The one-dimensional soft-Coulomb model of [H–He–H–H–H]³⁺

Three electrons on a continuous line repel by w(r) = 1/√(r² + 1), in atomic units. Fixed nuclei of charges 1, 2, 1, 1 and 1 at x = −3, −1.5, 0, 1.5 and 3 attract each with v(x) = −1/√((x + 3)² + 1) − 2/√((x + 1.5)² + 1) − 1/√(x² + 1) − 1/√((x − 1.5)² + 1) − 1/√((x − 3)² + 1). E is the lowest doublet, and E′ the lowest quartet. Nuclear repulsion is not included.

Bounds, including those on v and orbital energies, are rounded outwards (lower ones down, upper ones up). Gaps come from the printed numbers.

Cutting the line at ±9 with Neumann conditions can only lower E, and v ≥ −0.718 outside. With one, two or three electrons out there, their repulsion dropped and the rest bounded as below, the energy is at least −5.862 − 0.718 = −6.580, −3.266 − 2 × 0.718 = −4.702 or −3 × 0.718 = −2.154. So a lower bound for |x| < 9 holds on the whole line, up to −6.580.

At the nuclei, v(−3) = −1 − 2/√3.25 − 1/√10 − 1/√21.25 − 1/√37 = −2.807, v(−1.5) = −1/√3.25 − 2 − 1/√3.25 − 1/√10 − 1/√21.25 = −3.643, v(0) = −1/√10 − 2/√3.25 − 1 − 1/√3.25 − 1/√10 = −3.297, v(1.5) = −1/√21.25 − 2/√10 − 1/√3.25 − 1 − 1/√3.25 = −2.959 and v(3) = −1/√37 − 2/√21.25 − 1/√10 − 1/√3.25 − 1 = −2.469. Inside the cuts, orbitals 1 to 4 have energies of at least −3.266, −2.758, −2.335, −1.921. Dropping w gives E ≥ −2 × 3.266 − 2.758 = −9.290.

A preliminary trial state gives E ≤ −7.74. Bazley's inequality w ≥ P[P(w + c)⁻¹P]⁻¹P − c holds for any projection P and shift c > 0. If P keeps the orbital products with energy under the cutoff −7.74 + 3c, all others stay at or above −7.74, and a finite matrix gives the bound. Projected singly, the pairs in the orbitals (1,1,2), even or odd under exchange, would trade means for harmonic means:
pair | number | ⟨w⟩ | 1/⟨1/(w + 0.2)⟩ − 0.2
(1,1) even | 1 | 0.718 | 0.660
(1,2) odd | 1.5 | 0.539 − 0.107 ≈ 0.432 | 0.397
(1,2) even | 0.5 | 0.539 + 0.107 ≈ 0.646 | 0.570
First order is about −9.290 + 0.718 + 1.5 × 0.432 + 0.5 × 0.646 ≈ −7.601. The cutoff −7.14 keeps 23 doublets and gives −7.754. The best trial state's main configurations in the first eight orbitals have these uncertified weights.
orbitals | energy | in that matrix's lowest state | in the best trial state
(1,1,2) | −2 × 3.266 − 2.758 = −9.290 | 0.8017 | 0.7956
(1,1,3) | −2 × 3.266 − 2.335 = −8.867 | 0.1051 | 0.1048
(1,2,3) | −3.266 − 2.758 − 2.335 = −8.359 | 0.0435 | 0.0457
(1,1,4) | −2 × 3.266 − 1.921 = −8.453 | 0.0402 | 0.0419
(1,2,4) | −3.266 − 2.758 − 1.921 = −7.945 | 0.0026 | 0.0032
(2,2,3) | −2 × 2.758 − 2.335 = −7.851 | 0.0013 | 0.0020
(1,2,2) | −3.266 − 2 × 2.758 = −8.782 | 0.0021 | 0.0013
all others | – | 0.0035 | 0.0055

Rayleigh–Ritz with walls at ±9 gives upper bounds, and gaps are relative to w's effect, 1.55.
c | cutoff | Neumann states | lower | upper | gap | time
0.2 | −7.14 | 23 | −7.754 | −7.740 | 0.90% | 50 ms
0.5 | −6.24 | 64 | −7.7471 | −7.7430 | 0.26% | 60 ms
1 | −4.74 | 200 | −7.74497 | −7.74397 | 0.065% | 0.11 s
2 | −1.74 | 861 | −7.74436 | −7.74422 | 0.0090% | 0.73 s
So −7.74436 ≤ E ≤ −7.74422. Removing electrons in turn (the least spin is lowest, by Lieb–Mattis) leaves [H–He–H–H–H]⁴⁺ in [−5.86181, −5.86180], costing 1.88241 to 1.88256, then [H–He–H–H–H]⁵⁺ in [−3.26526, −3.26525], costing 2.59654 to 2.59656.

The same method encloses the other state.
state | bound without w (inside the cuts) | main orbitals and weight | lower | upper | minus E
lowest quartet | −8.359 | (1,2,3), 92% | −7.207241 | −7.207209 | [0.536979, 0.537151]

Moving the five nuclei gives:
spacings | nuclear repulsion | that plus E | E′ − E
0.5, 0.5, 0.5, 0.5 | 6w(0.5) + 4w(1) + 3w(1.5) + w(2) = 10.3063 | [−0.03775, −0.03730] | [1.56479, 1.56537]
1, 1, 1, 1 | 6w(1) + 4w(2) + 3w(3) + w(4) = 7.2227 | [−1.68340, −1.68317] | [0.90576, 0.90628]
1.5, 1.5, 1.5, 1.5 | 6w(1.5) + 4w(3) + 3w(4.5) + w(6) = 5.408303 | [−2.33606, −2.33591] | [0.536979, 0.537151]
2, 2, 2, 2 | 6w(2) + 4w(4) + 3w(6) + w(8) = 4.2707 | [−2.60551, −2.60476] | [0.36117, 0.36212]
3, 3, 3, 3 | 6w(3) + 4w(6) + 3w(9) + w(12) = 2.9693 | [−2.7397, −2.7381] | [0.23054, 0.23244]
The total falls at each step outwards.